SiH₃ torsion in iododisilane: the A–E splitting

The SiH₃ group of iododisilane (SMILES [SiH3][SiH2]I) turns about its Si–Si bond. In cm⁻¹, on 2π-periodic functions,

H = −3 d²/dφ² + V, V = 457(1 − cos 3φ)/2 + 5(1 − cos 6φ)/2.

V was fitted to MP2/def2-TZVP energies along a relaxed scan, and F = 3 comes from the reduced moment of inertia; the rounded numbers define H.

H mixes the waves exp(imφ) only within a class of m modulo 3. Let E_A and E_E be the lowest levels for m ≡ 0 and m ≡ 1, and bound δ = E_E − E_A. All claims are about this model, not about experiment.

Bounds, including derived ones, are rounded outwards (lower ones down, upper ones up). Widths, ratios and the difference of two Ritz values come from the printed numbers.

With c = cos 3φ, V = 233.5 − 228.5c − 5c² ≥ 0. The positive function exp(bc) has local energy Hψ/ψ = V + 27(bc − b²(1 − c²)). At b = 1.97 that is 128.7157 − 175.31c + 99.7843c², least at c = 0.878, so by Barta's inequality both levels are at least 51.71.

In plane waves the diagonal is 3m² + 231, and m is coupled to m ± 3 by −114.25 and to m ± 6 by −1.25. For E_E keep the 5 waves m = −5, −2, 1, 4, 7, whose diagonal entries are 306, 243, 234, 279, 378. The lowest eigenvector of this block is about (0.265, 0.566, 0.643, 0.415, 0.151), and gives E_E ≤ 58.9.

Since V ≥ 0 and E_E ≤ 58.9, on the omitted waves H − E_E is at least the diagonal matrix 3m² − 58.9, which is 133.1 at m = −8, 241.1 at m = 10, 304.1 at m = −11 and 448.1 at m = 13, and larger beyond. Eliminating them (a Schur complement) therefore takes at most Σₘ H_am H_mb/(3m² − 58.9) from the block, as a matrix in a and b. The corners lose 114.25²/133.1 + 1.25²/304.1 = 98.075 at m = −5 and 114.25²/241.1 + 1.25²/448.1 = 54.143 at m = 7; the off-diagonal entries beside them lose 1.07 and 0.592, and the diagonal loses 0.0117 at m = −2 and 0.00648 at m = 4. With 46.0 subtracted from its diagonal, the lowered block has the positive pivots 161.9, 114.9, 72.56, 49.13, 0.0082. So E_E ≥ 46.0.

Keeping more waves of least |m| in each class gives (fewer than 3 do not bound δ, and are left out):

waves | E_A | E_E | δ | width/final δ | time
3 | [−296, 82] | ≤ 84.0 | no bound | – | 6 ms
5 | [50.12, 58.02] | [46.0, 58.9] | [−13, 9] | 330000 | 20 ms
7 | [54.67, 55.00] | [54.56, 55.11] | [−0.44, 0.44] | 13000 | 30 ms
9 | [54.7963, 54.8046] | [54.793, 54.810] | [−0.012, 0.014] | 390 | 50 ms
11 | [54.79851, 54.79864] | [54.79855, 54.79883] | [−0.00009, 0.00032] | 6.1 | 70 ms
13 | [54.7985424, 54.7985435] | [54.7986096, 54.7986125] | [6.61×10⁻⁵, 7.01×10⁻⁵] | 0.059 | 90 ms
15 | [54.7985425678, 54.7985425740] | [54.798610086, 54.798610105] | [6.7512×10⁻⁵, 6.7538×10⁻⁵] | 0.00039 | 100 ms
17 | [54.79854256852, 54.79854256855] | [54.79861008894, 54.79861008903] | [6.752039×10⁻⁵, 6.752051×10⁻⁵] | 1.8×10⁻⁶ | 100 ms

With 3 waves the omitted floor, 75 at |m| = 5, is not above the rounded upper bound 84, so E_E has no Schur bound. Barta's bound misses E_A by 3.1, or 46000 times δ, and the Schur bound overtakes it with 7 waves. The two levels' brackets separate with 13 waves. The difference of two Ritz values is no bound: with 11 waves it is 0.00019. For iododisilane the splitting is 2.0242 to 2.0243 MHz, 2.25×10⁻⁵ of the free rotor's value 3 cm⁻¹.

Changing one thing at a time:

change | waves | E_A | δ | lower end/6.752039×10⁻⁵
SiD₃ (F = 1.59) | 21 | [40.285, 40.286] | [1.199×10⁻⁷, 1.200×10⁻⁷] | 0.00178
SiT₃ (F = 1.11) | 25 | [33.802, 33.803] | [1.249×10⁻⁹, 1.250×10⁻⁹] | 1.85×10⁻⁵
cos 6φ term dropped | 17 | [53.796, 53.797] | [7.26615×10⁻⁵, 7.26616×10⁻⁵] | 1.08
coefficient 457 lowered to 390 | 15 | [50.625, 50.626] | [0.0002084, 0.0002086] | 3.09
coefficient 457 raised to 530 | 17 | [59.016, 59.017] | [2.143×10⁻⁵, 2.144×10⁻⁵] | 0.317

Without the term in cos 6φ H is Mathieu's operator with q = 457/27 ≈ 16.9259. The deep-well formula 162·√(2/π)·q^(3/4)·exp(−4√q) gives 7.690×10⁻⁵, which is 1.06 times the certified 7.26615×10⁻⁵.

Gaps and ratios use the printed bounds unless stated. Intermediate decimals and uncertified values are each rounded from full precision. The final splitting is the row with 17 waves.